Raising a lower bound a few operators at a time: 5 electrons in 5 orbitals of BeN at 2.10 Å

BeN, with its nuclei 2.10 Å apart along z. We keep 5 electrons in 5 localized ROHF/cc-pVDZ orbitals of the doublet, and freeze the other 6. Filled in the mean field: 1 = σ(Be–N), 2 = px(N). Half filled: 3 = py(N). Empty: 4 = px(Be), 5 = σ*(Be–N).

Let a_p and b_p remove an up and a down electron from orbital p, and E_pq = a_p†a_q + b_p†b_q. Then H = Σ h_pq E_pq + ½ Σ (pq|rs) (E_pq E_rs − δ_qr E_ps) is defined by these rounded integrals, with h_pq = h_qp and (pq|rs) = (qp|rs) = (rs|pq). Any others are set to zero. That can drop small repulsion integrals, apart from their mean field, which we add to h. With that and the rounding, this H is only a model of the active space. Energies are in millihartree.
h11 = −1621, h22 = −2191, h33 = −2231, h44 = −1219, h55 = −2076, h15 = 411, h24 = 176
(11|11) = 353, (11|22) = 306, (11|33) = 308, (11|44) = 333, (11|55) = 337, (22|22) = 632, (22|33) = 588, (22|44) = 248, (22|55) = 559, (33|33) = 673, (33|44) = 240, (33|55) = 576, (44|44) = 359, (44|55) = 267, (55|55) = 612
(12|12) = 12, (13|13) = 10, (14|14) = 58, (15|15) = 87, (23|23) = 32, (24|24) = 27, (25|25) = 29, (34|34) = 2, (35|35) = 30, (45|45) = 18
(11|15) = 2, (11|24) = 3, (22|15) = −141, (22|24) = −90, (33|15) = −149, (33|24) = −82, (44|15) = 38, (44|24) = 18, (55|15) = −151, (55|24) = −72
(12|14) = 13, (12|25) = −13, (12|45) = 10, (13|35) = −14, (14|25) = 5, (14|45) = 29, (15|24) = 39, (23|34) = −7, (25|45) = −5

E₀ is the lowest energy of this finite-basis H for 5 electrons with total spin 1/2. ⟨H⟩ is linear in the moments γ_pq = ⟨E_pq⟩ and Γ(pq|rs) = ⟨E_pq E_rs⟩ − δ_qr γ_ps, the spin-free one- and two-electron reduced density matrices (RDMs). As H is real, we can take the state to be real, with γ_pq = γ_qp and Γ(pq|rs) = Γ(rs|pq) = Γ(qp|sr). Minimizing ⟨H⟩ over all values of the moments that meet a chosen set of necessary conditions is a semidefinite program, and gives a lower bound (the variational 2-RDM method, or bootstrap).

Our operators are the excitations E_pq, the triplet excitations M_pq = √6 b_p†a_q, the singlet pairs S_pq = b_q a_p + b_p a_q, the triplet pairs T_pq = √6 a_q a_p, the hole pairs S† and T†, and c_p = √2 a_p and c†. The square roots only clear fractions. Averaging a state over all directions of its spin leaves γ and Γ unchanged, so we always do so, for trial states too. Then γ and Γ determine the averages of our operators' products. Normal ordering gives
⟨E_pq†E_rs⟩ = δ_pr γ_qs + Γ(qp|rs)
⟨M_pq†M_rs⟩ = 3δ_pr γ_qs − Γ(qp|rs) − 2Γ(qs|rp)
⟨S_pq†S_rs⟩ = Γ(pr|qs) + Γ(ps|qr)
⟨T_pq†T_rs⟩ = Γ(pr|qs) − Γ(ps|qr)
For holes, add 2δ_pq w_rs + 2δ_rs w_pq − δ_ps w_rq − δ_rq w_ps to each Γ(pq|rs), where w = δ − γ.

The N-representability conditions that we impose are:
- Sum rules, two for the number of electrons and one for the total spin: R = Σ γ_pp − 5, R_pq = Σ_r Γ(pq|rr) − 4γ_pq and V = Σ Γ(pq|qp) + 4 are zero.
- Box bounds: 0 ≤ γ_pp ≤ 2, 0 ≤ Γ(pp|qq) ≤ 4, and any other γ is within ±1 and Γ within ±2.
- ⟨A†A⟩ ≥ 0 for each single operator A above.
- The square O†O has ⟨O†O⟩ ≥ 0 for every real combination O of the operators in a chosen basis, so that their moment matrix ⟨A†B⟩ is positive semidefinite. It has a block for each type of operator, and the constant 1 counts as type E. Complete blocks give the P (S, T), Q (S†, T†) and G (E, M) conditions.

This H is small enough to diagonalize, so we do that first. To make a trial state, we take the main kets of the exact lowest state, and optimize and round their amplitudes. This trial state, which we don't normalize, gives an upper bound. In its kets, pq creates the singlet pair a_p†b_q† + a_q†b_p†, pp creates a_p†b_p†, and a lone p creates a_p†.
ψ = 50|11 22 3⟩ + 21|11 24 3⟩ − 21|15 24 3⟩ − 12|15 22 3⟩ + 8|11 23 4⟩ − 7|11 55 3⟩ − 7|14 25 3⟩ − 7|22 55 3⟩ − 6|22 35 1⟩ − 5|15 23 4⟩ − 5|22 44 3⟩ − 5|24 35 1⟩ + 4|44 55 3⟩ − 3|11 44 3⟩ − 3|24 55 3⟩
Its energy is U ≈ −5986.600, and its correlation energy, counted from its first ket, is 67. The orbitals hold 1.70, 1.61, 1.00, 0.38 and 0.31 electrons. By the gap we mean U minus the lower bound, and by a gain or loss a rise or fall of the lower bound. We also solve with complete blocks beforehand, and use that bound and E₀ to judge our progress and decide when to stop.

We start with the operators that come nearest to annihilating ψ, those whose ⟨A†A⟩ in ψ is under 0.1 times its average over all states with this number and spin:
Block E: E14, E23, E25, E35
Block S: S33, S35, S44
Block S†: S11†, S22†, S23†, S33†
The bound is then −10050.

At each step we look for single operators or small groups that would rule out the current minimizer, and shortlist them, mainly by cheap estimates that use ψ. We try each candidate by solving again, and keep the one that raises the bound most per operator. Those that we show or work through are picked afterwards: the winner, and a sample that favours large gains and violations. Choices are made before rounding, and ties or very near ties are broken arbitrarily. Gains, losses and computed bounds follow from the rounded gaps, so a very small gain or loss shows as zero. Moments, matrix entries, weights and other diagnostics are each rounded from unrounded values, so they can disagree in the last digits, or show as zero when small. Numbers are computed in floating point unless they are called proved. Proved bounds are rounded outwards, and the windows between them come from the printed numbers, as do percentages. By the minimizer we mean the optimal moments, taken near their analytic centre if they aren't unique.

The dual solution is a certificate: it writes ⟨H⟩ as the bound plus nonnegative terms, such as weighted squares. A term's slack is its value in ψ, so the slacks add up to the gap and show where the bound, or ψ, falls short. In a tight certificate, an operator's square can therefore have a large weight only if the operator nearly annihilates ψ. A certificate's split into squares isn't unique, so squares that we quote in different places can come from different splits.

Step 1. The gap is 4063. We try 27 candidates, and show 11.
Terms with most slack, taking at most one from each block: 282(2 + Γ(15|44)) has 511; 210(2 + Γ(11|15)) has 332.
(a) The minimizer has Γ(13|35) = 2 (0.38 in ψ; coefficient −28 in ⟨H⟩, counting every term with this moment), γ15 = 0.5 (−0.36 in ψ; coefficient 822 in ⟨H⟩), γ11 = 1, γ55 = 1, Γ(13|31) = −1 and Γ(35|53) = −1. For O = E31 − E35,
⟨O†O⟩ = [γ11 + Γ(13|31)] + [γ55 + Γ(35|53)] − 2[γ15 + Γ(13|35)] = 0.00 + 0.00 − 5.00 = −5.00, against 1.0 in ψ.
Adding E31 would constrain Γ(13|35), whose box-bound term has slack 45. It gains 56.
(b) The minimizer has Γ(11|15) = −2 (−0.42 in ψ; coefficient 4 in ⟨H⟩), Γ(11|11) = 0 (1.44 in ψ), Γ(11|55) = 1 and Γ(15|51) = −1. For O = S11† + S15†,
⟨O†O⟩ = [4 − 4γ11 + 2Γ(11|11)] + [2 − γ11 − γ55 + Γ(11|55) + Γ(15|51)] + 2[2Γ(11|15) − 2γ15] = 0.00 + 0.00 − 10.00 = −10.00, against 0.2 in ψ.
Adding S15† would constrain Γ(11|15), Γ(13|53) and Γ(12|52), whose box-bound terms have slack 332 + 56 + 53 = 441. It gains 754.
Gains from other candidates: E34 → 9; E45 → 48; E53 → 25; M14 and M54 → 196; S11 and S15 → 667; S11, S15 and S24 → 1023; S13 → 87; S15†, S24† and S44† → 1550; S55† → 286.
We keep S15†, which puts a singlet pair into σ(Be–N) and σ*(Be–N).

In tables, O combines the new operators, and perhaps some already in the basis, so that its square has a negative average at the minimizer.

Step 2. The gap is 3309. We try 25 candidates, and show 10.
The off-diagonal moments that lower the minimizer's energy most, relative to ψ, are Γ(15|33) = 2 (−0.36 in ψ; coefficient −298 in ⟨H⟩), Γ(15|55) = 2 (0.06 in ψ; coefficient −302 in ⟨H⟩), Γ(15|22) = 1.50 (−0.53 in ψ; coefficient −282 in ⟨H⟩) and Γ(24|55) = 2 (0.13 in ψ; coefficient −144 in ⟨H⟩).
The minimizer has Γ(13|35) = 2 (0.38 in ψ; coefficient −28 in ⟨H⟩), γ15 = 1 (−0.36 in ψ; coefficient 822 in ⟨H⟩), γ11 = 1, γ55 = 0.68, Γ(13|31) = 1 and Γ(35|53) = −0.49. For O = E35 − 0.7 E31,
⟨O†O⟩ = [γ55 + Γ(35|53)] + 0.49[γ11 + Γ(13|31)] − 1.4[γ15 + Γ(13|35)] = 0.19 + 0.98 − 4.20 = −3.03, against 0.51 in ψ.
Adding E31 would constrain Γ(13|35) and γ15, whose box-bound terms have slack 45 + 27 = 72. It gains 45.
Other candidates:
add | O | ⟨O†O⟩ | in ψ | gain
E21 | E25 − 0.8 E21 | −3.9 | 0.30 | 57
E54 | E25 − 0.8 E54 | −2.5 | 0.41 | 65
M24, M44 | M24 − 0.8 M44 | −7.7 | 0.73 | 178
S15 | S44 + 0.9 S15 | −6.6 | 0.45 | 111
S24 | S44 + 0.9 S24 | −6.4 | 0.42 | 243
S24† | S33† − 0.9 S24† | −6.6 | 0.49 | 231
S24†, S44† | S24† + S44† + 0.9 S11† | −23 | 0.9 | 796
S44† | S22† + S44† | −7.7 | 2.3 | 286
S55† | S55† + 0.8 S22† + 0.7 S11† | −11 | 1.9 | 207
We keep S24† and S44†. The new certificate has S44† in the square of S44† + 0.8 S24† + 0.26 S11† + 0.26 S15† + …, with weight 56, and its cross terms with S44† supply all of the coefficient 58 of Γ(14|14) in ⟨H⟩.

Step 3. The gap is 2513. We try 25 candidates, and show 9.
The minimizer has Γ(35|35) = −2 (0.00 in ψ; coefficient 30 in ⟨H⟩), γ55 = 1 (0.31 in ψ), γ33 = 1.36, Γ(33|33) = 0.73 and Γ(55|55) = 0. For O = S33† + S55†,
⟨O†O⟩ = [4 − 4γ33 + 2Γ(33|33)] + [4 − 4γ55 + 2Γ(55|55)] + 4Γ(35|35) = 0.02 + 0.00 − 8.00 = −7.98, against 2.9 in ψ.
Adding S55† would constrain Γ(15|15), Γ(35|35), Γ(25|25), Γ(15|55) and 3 more, whose box-bound terms have slack 156 + 60 + 53 + 39 + 84 = 392. It gains 296.
Other candidates:
add | O | ⟨O†O⟩ | in ψ | gain
E12 | E14 + 0.9 E12 − 0.9 E25 | −2.0 | 0.43 | 15
E15, E24 | E15 + 0.9 E24 | −3.3 | 0.85 | 71
E41 | E25 + 0.8 E41 | −1.8 | 0.95 | 18
E45 | E25 − 0.9 E45 | −2.3 | 0.35 | 20
M12, M14, M52 | M12 − M14 + 0.8 M52 | −31 | 2.5 | 252
M14, M54 | M14 − M54 | −8.5 | 0.35 | 208
S13 | S35 − 0.8 S13 | −4.8 | 0.66 | 62
S55 | S44 + S55 | −8.0 | 0.26 | 89
We keep S55†, which puts a singlet pair into σ*(Be–N).

Step 4. The gap is 2217. We try 22 candidates, and show 8.
Slack in each block or other part of the certificate, leaving out any that rounds to zero: box bounds 1889, single operators 166, E 1, S 1, S† 160.
(a) The minimizer has γ15 = 1 (−0.36 in ψ; coefficient 822 in ⟨H⟩) and Γ(24|55) = 2 (0.13 in ψ; coefficient −144 in ⟨H⟩). For A = M45, B = M25 and C = M41,
⟨A†A⟩ = 3γ55 − 2Γ(44|55) − Γ(45|54) = 0.47
⟨A†B⟩ = −2Γ(24|55) − Γ(25|54) = −6, ⟨B†B⟩ = 3γ55 − 2Γ(22|55) − Γ(25|52) = 0.71
⟨A†C⟩ = 3γ15 − Γ(14|45) − 2Γ(15|44) = 9, ⟨B†C⟩ = −Γ(14|25) − 2Γ(15|24) = 6, ⟨C†C⟩ = 3γ11 − 2Γ(11|44) − Γ(14|41) = 3.49
So O = A + 0.9B − 0.9C has ⟨O†O⟩ = −33, against 3.4 in ψ.
Adding M25, M41 and M45 would constrain Γ(15|44), Γ(14|45), Γ(15|24), γ15 and 3 more, whose box-bound terms have slack 650 + 115 + 111 + 54 + 62 = 992. They gain 237.
(b) The minimizer has Γ(11|24) = −2 (0.83 in ψ; coefficient 6 in ⟨H⟩) and Γ(14|45) = −2 (−0.02 in ψ; coefficient 58 in ⟨H⟩). For A = S14†, B = S12† and C = S45†,
⟨A†A⟩ = 2 − γ11 − γ44 + Γ(11|44) + Γ(14|41) = 0
⟨A†B⟩ = −γ24 + Γ(11|24) + Γ(12|41) = −5, ⟨B†B⟩ = 2 − γ11 − γ22 + Γ(11|22) + Γ(12|21) = 0.45
⟨A†C⟩ = −γ15 + Γ(14|45) + Γ(15|44) = −5, ⟨B†C⟩ = Γ(14|25) + Γ(15|24) = −4, ⟨C†C⟩ = 2 − γ44 − γ55 + Γ(44|55) + Γ(45|54) = 0.93
So O = A + 0.9B + 0.9C has ⟨O†O⟩ = −23, against 0.8 in ψ.
Adding S12†, S14† and S45† would constrain Γ(15|44), Γ(11|24), Γ(14|45), Γ(15|24) and 4 more, whose box-bound terms have slack 650 + 392 + 115 + 111 + 144 = 1412. They gain 467, though none of them helps alone.
(c) The minimizer has Γ(12|25) = 2 (0.37 in ψ; coefficient −26 in ⟨H⟩), γ15 = 1 (−0.36 in ψ; coefficient 822 in ⟨H⟩), γ11 = 1.16, γ55 = 0.24, Γ(12|21) = −0.09 and Γ(25|52) = 0. For O = E25 − 0.9 E21,
⟨O†O⟩ = [γ55 + Γ(25|52)] + 0.81[γ11 + Γ(12|21)] − 1.8[γ15 + Γ(12|25)] = 0.24 + 0.87 − 5.40 = −4.29, against 0.37 in ψ.
Adding E21 would constrain γ15 and Γ(12|25), whose box-bound terms have slack 54 + 42 = 96. It gains 69.
Gains from other candidates: E12 → 8; M12, M14 and M52 → 286; M15 and M44 → 163; S13 → 97; S14† and S45† → 251.
We keep S12†, S14† and S45†.

Step 5. The gap is 1750. We try 23 candidates, and show 10.
Terms with most slack: 309(2 + Γ(15|44)) has 561; 70(2 + Γ(11|24)) has 198.
(a) The minimizer has Γ(15|42) = −2 (−0.03 in ψ; coefficient 78 in ⟨H⟩), Γ(15|24) = −2 (−0.58 in ψ; coefficient 78 in ⟨H⟩), Γ(15|15) = −1.29 (−0.21 in ψ; coefficient 87 in ⟨H⟩), γ11 = 1.06, γ44 = 0.85, γ55 = 0.25, Γ(15|51) = −0.25 and Γ(24|42) = −0.71. For O = E24 + 0.9 E15 + 0.8 E51,
⟨O†O⟩ = [γ44 + Γ(24|42)] + 0.81[γ55 + Γ(15|51)] + 0.64[γ11 + Γ(15|51)] + 1.8Γ(15|42) + 1.6Γ(15|24) + 1.44Γ(15|15) = 0.14 + 0.00 + 0.52 − 3.60 − 3.20 − 1.86 = −8.00, against 0.82 in ψ.
Adding E15, E24 and E51 would constrain Γ(15|42) and Γ(15|24), whose box-bound terms have slack 154 + 90 = 244. They gain 214, though none of them helps alone.
(b) The minimizer has Γ(11|24) = −2 (0.83 in ψ; coefficient 6 in ⟨H⟩) and Γ(12|41) = 2 (−0.47 in ψ; coefficient 26 in ⟨H⟩). For A = T12, B = T14 and C = T45,
⟨A†A⟩ = Γ(11|22) − Γ(12|21) = 0.29
⟨A†B⟩ = Γ(11|24) − Γ(12|41) = −4, ⟨B†B⟩ = Γ(11|44) − Γ(14|41) = 0
⟨A†C⟩ = Γ(14|25) − Γ(15|24) = 4, ⟨B†C⟩ = Γ(14|45) − Γ(15|44) = 2.96, ⟨C†C⟩ = Γ(44|55) − Γ(45|54) = 0.14
So O = A + 0.9B − 0.9C has ⟨O†O⟩ = −19, against 5.9 in ψ.
Adding T12, T14 and T45 would constrain Γ(15|44), Γ(11|24), Γ(12|41), Γ(15|24) and Γ(14|25), whose box-bound terms have slack 561 + 198 + 133 + 90 + 9 = 991. They gain 751.
Gains from other candidates: E12 → 32; E21 → 18; E41 → 24; E43 → 14; M31 and M35 → 67; S14 and S25 → 80; S15 → 8; S25† → 99.
We keep T12, T14 and T45. The new certificate has T12 in the square of T14 − 0.53 T45 + 0.22 T12, with weight 145, and its cross terms with T12 supply 34 of the coefficient 78 of Γ(15|24) in ⟨H⟩.

Step 6. The gap is 999. We try 26 candidates, and show 9.
(a) The minimizer has Γ(15|42) = −2 (−0.03 in ψ; coefficient 78 in ⟨H⟩), Γ(12|45) = −2 (−0.05 in ψ; coefficient 20 in ⟨H⟩), Γ(11|44) = 0.02, Γ(14|41) = −0.02, Γ(22|55) = 0 and Γ(25|52) = 0. For O = S14 + S25,
⟨O†O⟩ = [Γ(11|44) + Γ(14|41)] + [Γ(22|55) + Γ(25|52)] + 2[Γ(12|45) + Γ(15|42)] = 0.00 + 0.00 − 8.00 = −8.00, against 0.08 in ψ.
Adding S14 and S25 would constrain Γ(15|42) and Γ(12|45), whose box-bound terms have slack 154 + 39 = 193. They gain 80, though neither helps alone.
(b) The minimizer has Γ(24|44) = −0.66 (−0.03 in ψ; coefficient 36 in ⟨H⟩), Γ(22|44) = 0.78, Γ(24|42) = 0.57 and Γ(44|44) = 0.00. For O = S44 + 0.6 S24,
⟨O†O⟩ = 2Γ(44|44) + 0.36[Γ(22|44) + Γ(24|42)] + 2.4Γ(24|44) = 0.00 + 0.49 − 1.58 = −1.09, against 0.19 in ψ.
Adding S24 gains 5.
(c) The minimizer has Γ(15|42) = −2 (−0.03 in ψ; coefficient 78 in ⟨H⟩) and Γ(12|45) = −2 (−0.05 in ψ; coefficient 20 in ⟨H⟩). For A = S14† and B = S25†,
⟨A†A⟩ = 2 − γ11 − γ44 + Γ(11|44) + Γ(14|41) = 0.36
⟨A†B⟩ = Γ(12|45) + Γ(15|42) = −4, ⟨B†B⟩ = 2 − γ22 − γ55 + Γ(22|55) + Γ(25|52) = 0.33
So O = A + B has ⟨O†O⟩ = −7.3, against 0.08 in ψ.
Adding S25† would constrain Γ(15|42), γ15, Γ(12|25), Γ(12|45) and 3 more, whose box-bound terms have slack 154 + 93 + 42 + 39 + 55 = 383. It gains 99.
Gains from other candidates: E41 → 1; E45 → 30; M21 and M45 → 119; S13 → 42; S34† → 50; T25 → 90.
We keep S25†, which puts a singlet pair into px(N) and σ*(Be–N).

Step 7. The gap is 900. We try 23 candidates, and show 12.
(a) The minimizer has Γ(24|44) = −1.01 (−0.03 in ψ; coefficient 36 in ⟨H⟩), Γ(22|44) = 1.02, Γ(24|42) = 0.27 and Γ(44|44) = 0.00. For O = S44 + 0.7 S24,
⟨O†O⟩ = 2Γ(44|44) + 0.49[Γ(22|44) + Γ(24|42)] + 2.8Γ(24|44) = 0.00 + 0.63 − 2.83 = −2.20, against 0.25 in ψ.
Adding S24 gains 1.
(b) The minimizer has Γ(13|35) = 2 (0.38 in ψ; coefficient −28 in ⟨H⟩), Γ(15|33) = 0.79 (−0.36 in ψ; coefficient −298 in ⟨H⟩), Γ(11|33) = 1.21, Γ(13|31) = −0.63, Γ(33|55) = 0.11 and Γ(35|53) = −0.11. For O = S35 − 0.9 S13,
⟨O†O⟩ = [Γ(33|55) + Γ(35|53)] + 0.81[Γ(11|33) + Γ(13|31)] − 1.8[Γ(13|35) + Γ(15|33)] = 0.00 + 0.47 − 5.02 = −4.55, against 0.83 in ψ.
Adding S13 would constrain Γ(13|35), whose box-bound term has slack 45. It gains 68.
(c) The minimizer has Γ(24|55) = −2 (0.13 in ψ; coefficient −144 in ⟨H⟩), Γ(25|54) = 2 (−0.01 in ψ; coefficient −10 in ⟨H⟩), Γ(22|55) = 0, Γ(25|52) = 0, Γ(44|55) = 0.35 and Γ(45|54) = −0.17. For O = T25 + 0.9 T45,
⟨O†O⟩ = [Γ(22|55) − Γ(25|52)] + 0.81[Γ(44|55) − Γ(45|54)] + 1.8[Γ(24|55) − Γ(25|54)] = 0.00 + 0.42 − 7.20 = −6.78, against 1.0 in ψ.
Adding T25 would constrain Γ(15|42), Γ(15|22), Γ(25|54) and Γ(24|55), whose box-bound terms have slack 115 + 62 + 46 + 2 = 225. It gains 194.
Gains from other candidates: E31 → 24; E41 → 0; E45 → 60; M31 and M35 → 112; M32 and M34 → 36; S11 and S15 → 106; S55 → 11; S13† and S35† → 101; S34† → 46.
We keep T25, which takes a triplet pair from px(N) and σ*(Be–N). To see why T25 and T12 go together, note that T25|15 22 3⟩ = −T12|11 22 3⟩. These kets have amplitudes −12 and 50 in ψ, so they cancel in T25 − 0.24 T12. Its square averages to 0.44 in ψ, against 0.63 for T25 alone. The new certificate has T25 in the square of T25 − 0.75 T14 − 0.55 T12 + 0.39 T45, with weight 19, and its cross terms with T25 supply 29 of the coefficient 78 of Γ(15|42) in ⟨H⟩.

If a square averages to −v at the minimizer, forcing it up to zero should raise the bound by about kv²/2, where k is its stiffness. A new operator often gains more than that, since it allows other squares too. One extra solve gives the stiffness of every square: 1/k = gᵀ(∇²Φ)⁻¹g, where g is the gradient of that average with respect to the independent moments, and Φ = −μ Σ log det is the interior-point solver's barrier, summed over the blocks and scalar inequalities, at the central path's point with μ = gap/200. These estimates can be a poor guide, so we leave them out at steps where box bounds account for much of the gap.

Step 8. The gap is 706. We try 22 candidates, and show 9.
Terms with most slack: the square of T14 − 0.47 T45 + 0.24 T12 − 0.14 T25 with weight 161 has 235; the square of S14† + 0.55 S45† + 0.16 S12† + … with weight 185 has 109.
Off the diagonal, the energy is lowered most by γ15 = −1 (−0.36 in ψ; coefficient 822 in ⟨H⟩), Γ(24|33) = 1.83 (0.48 in ψ; coefficient −164 in ⟨H⟩) and Γ(22|24) = 1.24 (0.51 in ψ; coefficient −180 in ⟨H⟩).
add | lowest eigenvector of the enlarged matrix | eigenvalue −v | eigenvector's square in ψ | k | kv²/2 | gain
E11, E15 | 0.8 E15 + 0.6 E11 | −1.7 | 0.69 | 110 | 159 | 72
E31 | 0.7 E35 − 0.7 E31 | −0.90 | 0.50 | 100 | 41 | 25
E45 | 0.7 E45 − 0.7 E25 + 0.3 E14 | −1.3 | 0.22 | 36 | 30 | 28
E54 | 0.7 E25 − 0.6 E54 − 0.3 E14 | −1.0 | 0.25 | 44 | 22 | 15
M24, M33 | 0.7 M24 + 0.7 M33 | −5.5 | 1.1 | 6.4 | 97 | 35
S11, S15 | 0.8 S15 + 0.6 S11 + … | −2.4 | 0.59 | 66 | 190 | 116
S11, S15, S55 | 0.6 S15 + 0.5 S11 + 0.5 S55 + 0.3 S44 + … | −3.4 | 0.28 | 75 | 434 | 133
S13 | 0.8 S35 − 0.6 S13 | −1.3 | 0.39 | 43 | 36 | 31
S34† | 0.7 S23† − 0.7 S34† | −2.7 | 0.58 | 14 | 51 | 25
We keep S11 and S15. The new certificate has S11 in the square of S15 + 0.5 S11 + 0.09 S44 + …, with weight 69, and its cross terms with S11 supply 12 of the coefficient 58 of Γ(14|14) in ⟨H⟩.

Step 9. The gap is 590. We try 22 candidates, and show 11.
(a) The minimizer has Γ(13|35) = 2 (0.38 in ψ; coefficient −28 in ⟨H⟩), Γ(15|33) = 0.31 (−0.36 in ψ; coefficient −298 in ⟨H⟩), Γ(11|33) = 2.58, Γ(13|31) = −1.46, Γ(33|55) = 0.45 and Γ(35|53) = −0.45. For O = S35 − 0.8 S13,
⟨O†O⟩ = [Γ(33|55) + Γ(35|53)] + 0.64[Γ(11|33) + Γ(13|31)] − 1.6[Γ(13|35) + Γ(15|33)] = 0.00 + 0.72 − 3.70 = −2.98, against 0.66 in ψ.
Adding S13 would give the enlarged matrix the lowest eigenvalue −1.8, whose eigenvector's square has stiffness 40, which suggests a gain of 65. It gains 47.
(b) The minimizer has γ24 = 1 (0.48 in ψ; coefficient 352 in ⟨H⟩) and Γ(12|41) = 0.77 (−0.47 in ψ; coefficient 26 in ⟨H⟩). For A = T12† and B = T14†,
⟨A†A⟩ = 6 − 3γ11 − 3γ22 + Γ(11|22) − Γ(12|21) = 0
⟨A†B⟩ = −3γ24 + Γ(11|24) − Γ(12|41) = −3.88, ⟨B†B⟩ = 6 − 3γ11 − 3γ44 + Γ(11|44) − Γ(14|41) = 0
So O = A + B has ⟨O†O⟩ = −7.8, against 0.53 in ψ.
Adding T12† and T14† would give eigenvalue −3.9 and stiffness 5.5, so we expect 42. They gain 22.
Gains from other candidates: E12 → 13; E31 → 34; E54 → 2; M15 and M33 → 55; M24 and M33 → 39; S22 → 8; S55 → 17; S13† and S35† → 73; S34† → 25.
We keep S13, which takes a singlet pair from σ(Be–N) and py(N). The new certificate has S13 in the square of S35 − 0.54 S13, with weight 26, and its cross terms with S13 supply all of the coefficient −28 of Γ(13|35) in ⟨H⟩.

Step 10. The gap is 543. We try 22 candidates, and show 5.
Gains from some candidates: E12 → 14; E32 and E34 → 42; M24 and M33 → 35; S55 → 17; S34† → 25.
A larger group can help where its members can't. So when progress is slow, we may also add many of a block's operators at once, and repeatedly drop those that the certificate needs least. Of the groups along the way that are small enough for one step (never over 14) and keep over 15% of the gain that the pruning starts with, we take the one that gains most per operator. Blocks that are hardly violated or lack fewer than four operators are left out. A dash means that the operators added gain too little to be worth pruning, or that pruning left no such group.
block | lowest eigenvalue if complete | missing operators | gain from all | group left by pruning | its gain | per operator
E | −3.9 | 22 | 503 | 1, E11, E15, E24, E44, E51 | 385 | 64
M | −8.8 | 25 | 136 | M11, M14, M15, M24, M33, M54 | 91 | 15
S | −3.9 | 9 | 150 | S14, S45 | 63 | 32
T | −0.50 | 6 | 4 | – | – | –
T† | −4.5 | 10 | 34 | – | – | –
c | −0.52 | 5 | 8 | – | – | –
c† | −0.052 | 5 | 0 | – | – | –
We keep the constant, E11, E15, E24, E44 and E51.

Step 11. The gap is 158.2. We try 23 candidates, and show 11.
Slack by part: box bounds 32, single operators 21, E 20, S 10, S† 54, T 21.
(a) The minimizer has Γ(23|34) = 2 (−0.05 in ψ; coefficient −14 in ⟨H⟩) and γ24 = −0.61 (0.48 in ψ; coefficient 352 in ⟨H⟩). For A = S23† and B = S34†,
⟨A†A⟩ = 2 − γ22 − γ33 + Γ(22|33) + Γ(23|32) = 0
⟨A†B⟩ = −γ24 + Γ(23|34) + Γ(24|33) = 3.61, ⟨B†B⟩ = 2 − γ33 − γ44 + Γ(33|44) + Γ(34|43) = 0.64
So O = A − 0.9B has ⟨O†O⟩ = −6.0, against 1.0 in ψ.
Adding S34† would give eigenvalue −3.3 and stiffness 16, so we expect 87. It gains 42.4.
(b) The minimizer has Γ(24|55) = −0.79 (0.13 in ψ; coefficient −144 in ⟨H⟩) and Γ(24|44) = −1.17 (−0.03 in ψ; coefficient 36 in ⟨H⟩). For A = E55, B = E24, C = E44 and D = E51,
⟨A†A⟩ = γ55 + Γ(55|55) = 0.42
⟨A†B⟩ = Γ(24|55) = −0.79, ⟨B†B⟩ = γ44 + Γ(24|42) = 1.69
⟨A†C⟩ = Γ(44|55) = 0.08, ⟨B†C⟩ = Γ(24|44) = −1.17, ⟨C†C⟩ = γ44 + Γ(44|44) = 1.21
⟨A†D⟩ = γ15 + Γ(15|55) = −0.71, ⟨B†D⟩ = Γ(15|24) = −0.30, ⟨C†D⟩ = Γ(15|44) = −0.53, ⟨D†D⟩ = γ11 + Γ(15|51) = 1.87
So O = A + 0.8B + 0.6C + 0.5D has ⟨O†O⟩ = −1.2, against 0.93 in ψ.
Adding E55 would give eigenvalue −0.52 and stiffness 73, so we expect 10. It gains 14.9.
(c) The minimizer has Γ(23|34) = 2 (−0.05 in ψ; coefficient −14 in ⟨H⟩), γ33 = 1.06, γ44 = 0.85, Γ(22|44) = 0.85, Γ(24|33) = 1.00, Γ(24|42) = 0.85 and Γ(33|33) = 0.14. For O = M24 + 0.8 M33,
⟨O†O⟩ = [3γ44 − 2Γ(22|44) − Γ(24|42)] + 0.64[3γ33 − 3Γ(33|33)] − 1.6[2Γ(23|34) + Γ(24|33)] = 0.00 + 1.77 − 8.00 = −6.23, against 1.5 in ψ.
Adding M24 and M33 would give eigenvalue −3.8 and stiffness 11, so we expect 79. They gain 28.9.
Gains from other candidates: E41 → 1.1; E42 → 34.2; E43 → 20.2; E52 → 1.3; M24, M33 and M44 → 39.1; M32 and M34 → 25.1; S23 and S34 → 34.2; S24 → 24.1.
We keep S34†, which puts a singlet pair into py(N) and px(Be).

Step 12. The gap is 115.8. We try 22 candidates, and show 8.
Slack by part: box bounds 2, single operators 21, E 19, S 9, S† 54, T 11.
Terms with most slack: the square of S14† + 0.54 S45† + 0.29 S12† + 0.05 S25† with weight 60 has 28; the square of E44 + 0.8 E11 + 0.58 E15 − 1.47 + … with weight 186 has 13.
add | eigenvector | −v | in ψ | k | kv²/2 | gain
E33 | 0.6 E33 − 0.5 E24 − 0.5 E44 − 0.3 E11 + … | −0.32 | 0.15 | 32 | 1.6 | 2.1
E41, E45, E54 | 0.7 E45 + 0.5 E54 + 0.4 E41 + 0.3 E14 + … | −0.77 | 0.28 | 24 | 7.1 | 12.6
E42 | 0.6 E44 + 0.5 E42 + 0.5 E15 + 0.3 E24 + … | −0.62 | 0.75 | 29 | 5.6 | 26.2
M24, M44 | 0.8 M24 − 0.6 M44 | −2.1 | 0.46 | 4.1 | 9.0 | 7.6
S24 | 0.7 S44 + 0.6 S24 + 0.4 S15 + 0.1 S11 + … | −1.0 | 0.13 | 30 | 15 | 18.4
S55 | 0.7 S55 + 0.6 S44 + 0.3 S15 + 0.1 S11 + … | −1.3 | 0.10 | 5.9 | 5.0 | 7.6
S13†, S35† | 0.8 S13† − 0.6 S35† | −0.74 | 0.11 | 95 | 26 | 12.8
T14†, T25†, T45† | 0.9 T14† + 0.4 T45† + 0.2 T25† | −0.89 | 0.35 | 35 | 14 | 8.5
We keep E42, which moves an electron from px(N) to px(Be). The new certificate has E42 in the square of E44 + 0.84 E11 + 0.59 E15 + 0.13 E42 − 1.68 + …, with weight 161, and its cross terms with E42 supply 24 of the coefficient 78 of Γ(15|24) in ⟨H⟩.

Step 13. The gap is 89.6. We try 23 candidates, and show 7.
add | eigenvector | −v | in ψ | k | kv²/2 | gain
E12 | 0.8 E14 − 0.5 E12 − 0.2 E25 | −0.37 | 0.11 | 64 | 4.4 | 5.0
E22 | 0.7 E22 − 0.6 E24 − 0.2 E42 − 0.2 E11 + … | −0.68 | 0.38 | 31 | 7.2 | 8.3
E31 | 0.8 E35 − 0.6 E31 | −0.65 | 0.40 | 14 | 3.0 | 3.1
E55 | 0.6 E55 + 0.5 E24 + 0.2 E44 − 0.6 + … | −0.18 | 0.071 | 45 | 0.7 | 3.1
M15, M33 | 0.8 M15 + 0.6 M33 | −1.5 | 0.85 | 6.2 | 7.0 | 4.8
S55 | 0.7 S55 + 0.7 S44 + 0.1 S15 + 0.1 S11 + … | −1.7 | 0.07 | 6.3 | 9.1 | 7.4
S13†, S35† | 0.8 S13† − 0.7 S35† | −1.0 | 0.12 | 83 | 42 | 14.9
We keep E22, which counts the electrons in px(N). Note that E22|11 22 3⟩ = E11|11 22 3⟩. So this ket of ψ is annihilated by E22 − E11. Its square averages to 0.32 in ψ, against 2.9 for E22 alone. The new certificate has E22 in the square of E24 + 0.78 E44 + 0.61 E11 − 0.47 E22 − 1.22 + …, with weight 19.

Step 14. The gap is 81.3. We try 22 candidates, and show 9.
Slack by part: box bounds 1, single operators 18, E 14, S 8, S† 38, T 2.
Terms with most slack: the square of S14† + 0.41 S45† + 0.23 S12† + 0.06 S25† with weight 60 has 19; the square of E44 + 0.85 E11 + 0.8 E15 − 1.53 + … with weight 151 has 11.
add | eigenvector | −v | in ψ | k | kv²/2 | gain
E41, E45, E54 | 0.6 E45 + 0.6 E54 + 0.4 E14 + 0.3 E41 + … | −0.92 | 0.29 | 20 | 8.5 | 14.2
E45 | 0.8 E25 + 0.4 E14 + 0.4 E45 | −0.047 | 0.071 | 57 | 0.1 | 0.1
E54 | 0.6 E14 + 0.6 E54 − 0.5 E25 | −0.42 | 0.20 | 51 | 4.5 | 4.4
E55 | 0.6 E55 + 0.4 E44 − 0.4 E22 + 0.4 E24 + … | −0.13 | 0.13 | 57 | 0.5 | 1.6
M15, M44 | 0.8 M15 − 0.6 M44 | −0.86 | 0.30 | 18 | 6.7 | 4.3
M45, M52, M54 | 0.7 M45 − 0.7 M54 + 0.3 M52 | −1.8 | 0.53 | 1.7 | 2.8 | 2.2
M45, M54 | 0.7 M45 − 0.7 M54 | −1.3 | 0.61 | 2.2 | 1.9 | 1.5
S55 | 0.7 S55 + 0.7 S44 + 0.2 S15 + 0.1 S11 + … | −1.7 | 0.07 | 7.1 | 10 | 8.8
S13†, S35† | 0.8 S13† − 0.6 S35† | −0.56 | 0.10 | 80 | 13 | 8.2
We keep S55, which takes a singlet pair from σ*(Be–N). Note that S55|22 55 3⟩ = S11|11 22 3⟩. These kets have amplitudes −7 and 50 in ψ, so they cancel in S55 + 0.14 S11. Its square averages to 0.058 in ψ, against 0.12 for S55 alone. The new certificate has S55 in the square of S55 + 0.28 S11 + 0.27 S44 + 0.18 S33 + …, with weight 13, and its cross terms with S55 supply 14 of the coefficient 18 of Γ(45|45) in ⟨H⟩.

Step 15. The gap is 72.5. We try 22 candidates, and show 11.
(a) The minimizer has Γ(14|45) = −0.45 (−0.02 in ψ; coefficient 58 in ⟨H⟩), Γ(15|44) = −0.34 (−0.18 in ψ; coefficient 76 in ⟨H⟩), Γ(11|44) = 0.54, Γ(14|41) = −0.39, Γ(44|55) = 0.04 and Γ(45|54) = −0.04. For O = S45 + 0.9 S14,
⟨O†O⟩ = [Γ(44|55) + Γ(45|54)] + 0.81[Γ(11|44) + Γ(14|41)] + 1.8[Γ(14|45) + Γ(15|44)] = 0.00 + 0.12 − 1.42 = −1.30, against 0.05 in ψ.
Adding S14 and S45 would give eigenvalue −0.71 and stiffness 120, so we expect 30. They gain 21.8, though neither helps alone.
(b) The minimizer has Γ(14|45) = −0.45 (−0.02 in ψ; coefficient 58 in ⟨H⟩). For A = M15 and B = M44,
⟨A†A⟩ = 3γ55 − 2Γ(11|55) − Γ(15|51) = 0
⟨A†B⟩ = −2Γ(14|45) − Γ(15|44) = 1.23, ⟨B†B⟩ = 3γ44 − 3Γ(44|44) = 1.02
So O = A − 0.7B has ⟨O†O⟩ = −1.2, against 0.46 in ψ.
Adding M15 and M44 would give eigenvalue −0.82 and stiffness 21, so we expect 7.1. They gain 4.7.
(c) The minimizer has Γ(13|35) = 0.79 (0.38 in ψ; coefficient −28 in ⟨H⟩) and Γ(13|31) = −0.89 (−0.68 in ψ; coefficient 10 in ⟨H⟩). For A = S13† and B = S35†,
⟨A†A⟩ = 2 − γ11 − γ33 + Γ(11|33) + Γ(13|31) = 0
⟨A†B⟩ = −γ15 + Γ(13|35) + Γ(15|33) = 0.78, ⟨B†B⟩ = 2 − γ33 − γ55 + Γ(33|55) + Γ(35|53) = 0.76
So O = A − 0.6B has ⟨O†O⟩ = −0.66, against 0.13 in ψ.
Adding S13† and S35† would give eigenvalue −0.49 and stiffness 81, so we expect 10. They gain 7.8, though neither helps alone.
Gains from other candidates: E12 → 2.1; E45 → 0.2; E52 → 0.7; E54 → 1.9; E55 → 0.7; M15, M22 and M44 → 5.3; M15, M33 and M44 → 6.0; S22 → 2.3.
We keep S14 and S45.

Steps 16 and 17, showing only what we keep:
step | gap | add | O | ⟨O†O⟩ | in ψ | gain
16 | 50.7 | E33 | E33 − 0.9 E24 − 0.8 E44 + 0.6 E15 | −0.75 | 0.15 | 3.6
17 | 47.1 | S13†, S35† | S13† − 0.6 S35† | −0.62 | 0.13 | 6.0

With 30 operators added, the bound is −6027.7 and the gap is 41.1. We stop here to keep the program small.

To judge what completing one block would gain, we can add up kv²/2 over the negative eigenvectors that it would have at the last minimizer:
block | lowest eigenvalue | Σ kv²/2 | gain
E | −0.30 | 2.5 | 5.0
M | −0.74 | 6.2 | 7.1
S | −0.22 | 2.5 | 6.1
T | −0.21 | 0.7 | 1.1
T† | −0.20 | 0.8 | 1.9
Completing every block, which gives all of P, Q and G, would leave a gap of 22.13. Adding the T1 and T2 conditions as well, ⟨O†O + OO†⟩ ≥ 0 for every cubic O, would leave 6.95.

To see which of the first 16 choices still matter, we take each out of the final basis in turn:
operators | gain when added | loss if removed now
S15† | 754 | 98.7
S24†, S44† | 796 | 146.0
S55† | 296 | 82.5
S12†, S14†, S45† | 467 | 60.6
T12, T14, T45 | 751 | 6.6
S25† | 99 | 32.1
T25 | 194 | 4.8
S11, S15 | 116 | 19.4
S13 | 47 | 0.4
1, E11, E15, E24, E44, E51 | 385 | 383
S34† | 42.4 | 26.5
E42 | 26.2 | 29.3
E22 | 8.3 | 3.0
S55 | 8.8 | 6.3
S14, S45 | 21.8 | 23.0
E33 | 3.6 | 4.7

Every eigenstate is also stationary, with ⟨[H, E_pq]⟩ = 0, which is linear in the same moments.
This is what the most violated of these conditions would have gained at step 7, where the gap was 900 and our choice gained 194:
condition | value at the minimizer | gain
⟨[H, E15]⟩ = 0 | −304 | 30
⟨[H, E24]⟩ = 0 | 833 | 81
Imposing them for all p and q gains 93 at that step, 0.6 with the final basis, and 0.00 with complete blocks.

For a proof in whole numbers, we take the conditions that we chose, and leave out operators or split blocks wherever that loses little. We then search for whole numbers near their sum-of-squares certificate for 4⟨H⟩, by lattice reduction and simulated annealing, having found nothing good enough for 2⟨H⟩. Each Gram matrix Z below is given by its lower triangle. It is positive semidefinite, since in Gaussian elimination every pivot is positive, and so Σ Z_AB ⟨A†B⟩ ≥ 0.

1: 2504
E44: −1197 646
E11: −1051 559 488
E15: −877 459 403 349
E24: −283 205 173 144 113
E33: −142 5 9 20 −32 74
E22: −176 35 34 28 −40 43 58
E51: −234 135 117 102 54 −2 −4 33
E42: −189 107 93 82 42 0 −2 26 21
Pivots: 2504, 74, 3.5, 15, 12, 0.94, 0.09, 0.27, 0.03

E25: 82
E14: −20 6
Pivots: 82, 1.1

S44: 91
S55: 11 37
S15: 45 −1 25
S11: 28 10 13 10
S33: 0 10 0 2 6
Pivots: 91, 36, 1.6, 0.08, 0.36

S14: 175
S45: 115 76
Pivots: 175, 0.43

S33†: 91
S11†: 8 83
S22†: 32 12 73
S15†: −28 10 −26 63
S24†: −14 26 −25 40 34
S55†: 20 26 29 −22 −10 22
S44†: 2 30 6 13 14 7 13
Pivots: 91, 82, 61, 47, 1.0, 0.16, 0.09

S14†: 97
S12†: 33 56
S25†: 13 −41 51
S45†: 1 20 −20 9
Pivots: 97, 45, 3.2, 0.35

S13†: 72
S35†: −56 44
Pivots: 72, 0.44

S23†: 128
S34†: −28 8
Pivots: 128, 1.9

T14: 46
T25: 27 17
T12: −19 −11 8
Pivots: 46, 1.2, 0.13

Single squares, with |O|² = O†O: 32|M24|² + 76|S35|² + 28|T24|² + 13|T45|² + 122|T15†|² + 32|T13†|²
Sum rules: −3690 R + 32 R11 − 1116 R15 + 1060 R22 − 536 R24 + 1078 R33 − 136 R44 + 1106 R55
Subtract the averages of all these from 4⟨H⟩. For example, these coefficients of 4⟨H⟩ split as follows:
γ15: 3288 = −1416 (E) + 240 (S†) + 4464 (sum rules)
γ24: 1408 = −810 (E) + 74 (S†) + 2144 (sum rules)
Γ(15|22): −1128 = 48 (E) − 82 (S†) + 22 (T) − 1116 (sum rules)
Γ(15|33): −1192 = 36 (E) − 112 (S†) − 1116 (sum rules)
Γ(22|24): −720 = −84 (E) − 100 (S†) − 536 (sum rules)
Γ(24|33): −656 = −64 (E) − 56 (S†) − 536 (sum rules)
The remainder is −24130 − 3γ11 + 3γ44 + 2Γ(22|55), which by the box bounds is at least −24136.
So E₀ ≥ −24136/4. The computed bound was −6027.7, so this shorter proof gives up 6.3.

With the trial state, we have proved −6034.0 ≤ E₀ ≤ −5986.6, a window of 47.4, or 71% of ψ's correlation energy. Our earlier diagonalization gave E₀ ≈ −5988.5, so the lower bound is off by 45.5 and the upper by 1.9.